Interstitial ordering on the simple cubic lattice, with a hard core, V₂ and V₄

The infinite simple cubic lattice consists of the integer points (x, y, z), with metric R² = x² + y² + z². Each site has an occupation n = 0 or 1, and H = Σ V nᵢnⱼ, counting each pair once, with couplings labelled by symmetry class. No two particles may form a pair of class 1. The particles model guest atoms in the large cages of a perovskite framework, ignoring any lower symmetry of the host.

class | R² | example | pairs per site
1 | 1 | (0,0,0) to (1,0,0) | 3
2 | 2 | (0,0,0) to (1,1,0) | 6
4 | 4 | (0,0,0) to (2,0,0) | 3

Bound the least energy per site E₀ at each filling θ from 0 to close packing, for (V₂, V₄) = (4, 3), (5, 1) and (3, −2).

With spatial averages θ = ⟨n⟩ and P = ⟨nᵢnⱼ⟩, the energy per site is E = 6V₂P₂ + 3V₄P₄. An inequality that holds in every state of a small cluster can be averaged over all the cluster's symmetry images. That makes it a linear constraint on these moments in any configuration, periodic or not. Below, a, b, c, … are the values on a cluster's sites, in order, and brackets give the classes of their pairs. Coexisting domains of two structures attain the chord between their points (θ, E). Kanamori's method proves a chord to be E₀ by writing E minus the chord as a sum of nonnegative terms.

For (4, 3), E = 24P₂ + 9P₄. A search of periodic cells suggests these structures, with moments (θ, P₂, P₄):
I: the empty lattice; (0, 0, 0); E = 0
II: particles only where 3x + y + 2z ≡ 0 mod 7 (7-site cell); (1/7, 0, 0); E = 0
III: particles only at (0,0,0), (2,1,0), (1,2,0), (1,0,1), (3,1,1), (0,2,1), (1,1,2), (0,1,3), with periods (2,2,2), (2,−2,2), (−2,2,2) (32-site cell); (1/4, 1/16, 0); E = 3/2
IV: particles only where x + y − z ≡ 0 mod 3 (3-site cell); (1/3, 1/6, 0); E = 4
V: particles only where x + y + z ≡ 0 mod 2 (2-site cell); (1/2, 1/2, 1/2); E = 33/2

Chord I–II is exact, as E = 24P₂ + 9P₄ ≥ 0.
On the centred octahedron a (0,0,−1), b (0,−1,0), c (−1,0,0), d (0,0,0), e (1,0,0), f (0,1,0), g (0,0,1) [ad, bd, cd, de, df, dg excluded; ab, ac, ae, af, bc, be, bg, cf, cg, ef, eg, fg in class 2; ag, bf, ce in 4], the integer N = a+b+c+d+e+f+g has ⟨N⟩ = 7θ and ⟨N²⟩ = 7θ + 24P₂ + 6P₄, so (N−1)(N−2) ≥ 0 gives L₁ = 1 − 7θ + 12P₂ + 3P₄ ≥ 0.
Chord II–III is exact, as E − (14θ − 2) = 2L₁ + 3P₄ ≥ 0.
On the sites of L₁, N = a+b+c+2d+e+f+g has ⟨N⟩ = 8θ and ⟨N²⟩ = 10θ + 24P₂ + 6P₄, so (N−2)(N−3) ≥ 0 gives L₂ = 1 − 5θ + 4P₂ + P₄ ≥ 0.
Chord III–IV is exact, as E − (30θ − 6) = 6L₂ + 3P₄ ≥ 0.
On the right triangle a (0,0,0), b (2,0,0), c (1,1,0) [ac, bc in 2; ab in 4], (a+b−c)(a+b−c−1) ≥ 0 gives L₃ = θ − 2P₂ + P₄ ≥ 0.
On the square a (0,0,0), b (1,0,0), c (0,1,0), d (1,1,0) [ab, ac, bd, cd excluded; ad, bc in 2], N = a+b+c+d has ⟨N⟩ = 4θ and ⟨N²⟩ = 4θ + 4P₂, so (N−1)(N−2) ≥ 0 gives L₄ = 1 − 4θ + 2P₂ ≥ 0.
Chord IV–V is exact, as E − (75θ − 21) = 9L₃ + 21L₄ ≥ 0.
On (0,0,0), (2,0,0) [in class 4], L₅ = ⟨b(1−a)⟩ = θ − P₄ ≥ 0.
Also 1/2 − θ = (1/2)L₃ + (1/2)L₄ + (1/2)L₅, so V is close-packed.

So at chemical potential μ the ground state has θ = 1/7 for 0 < μ < 14, θ = 1/4 for 14 < μ < 30 and θ = 1/3 for 30 < μ < 75. A linear program at fixed θ also bounds E₀, starting from the range that the one-site moment leaves each term alone (Fréchet's inequalities). The table gives its bound at the θ of II, III, IV and V as larger clusters are admitted, and the worst gap there, relative to |E| = 33/2 of V.

θ | 1/7 | 1/4 | 1/3 | 1/2 | gap
each term alone (Fréchet) | 0 | 0 | 0 | 0 | 100%
plus L on ≤ 3 sites | 0 | 0 | 0 | 0 | 100%
plus L on ≤ 4 sites | 0 | 0 | 4 | 33/2 | 9.1%
plus L on ≤ 7 sites | 0 | 3/2 | 4 | 33/2 | 0

For (5, 1), E = 30P₂ + 3P₄. The candidates are:
I: θ = 0, E = 0
II: θ = 1/7, E = 0
VI: particles only at (0,0,0), with periods (1,1,1), (1,−1,1), (−1,1,1) (4-site cell); (1/4, 0, 1/4); E = 3/4
IV: θ = 1/3, E = 5
V: θ = 1/2, E = 33/2

Chord I–II is exact, as E = 30P₂ + 3P₄ ≥ 0.
Chord II–VI is exact, as E − (7θ − 1) = L₁ + 18P₂ ≥ 0.
Chord VI–IV is exact, as E − (51θ − 12) = 3L₂ + 9L₄ ≥ 0.
Chord IV–V is exact, as E − (69θ − 18) = 3L₃ + 18L₄ ≥ 0.
So θ = 1/7 for 0 < μ < 7, θ = 1/4 for 7 < μ < 51 and θ = 1/3 for 51 < μ < 69. At θ = 1/2 the linear program's bound, with Fréchet's inequalities always kept, drops from 33/2 to 15 without L₃ and 9 without L₄. No other single L matters there.

For (3, −2), E = 18P₂ − 6P₄. The candidates are:
I: θ = 0, E = 0
VI: θ = 1/4, E = −3/2
V: θ = 1/2, E = 6

Chord I–VI is exact, as E + 6θ = 6L₅ + 18P₂ ≥ 0.
Chord VI–V is exact, as E − (30θ − 9) = 9L₄ + 6L₅ ≥ 0.
So θ = 1/4 for −6 < μ < 30. At θ = 1/2 the linear program's bound drops from 6 to 3/2 without L₄. No other single L matters there.

The searches whose results were kept took 0.05 s, with candidate clusters and inequalities already listed.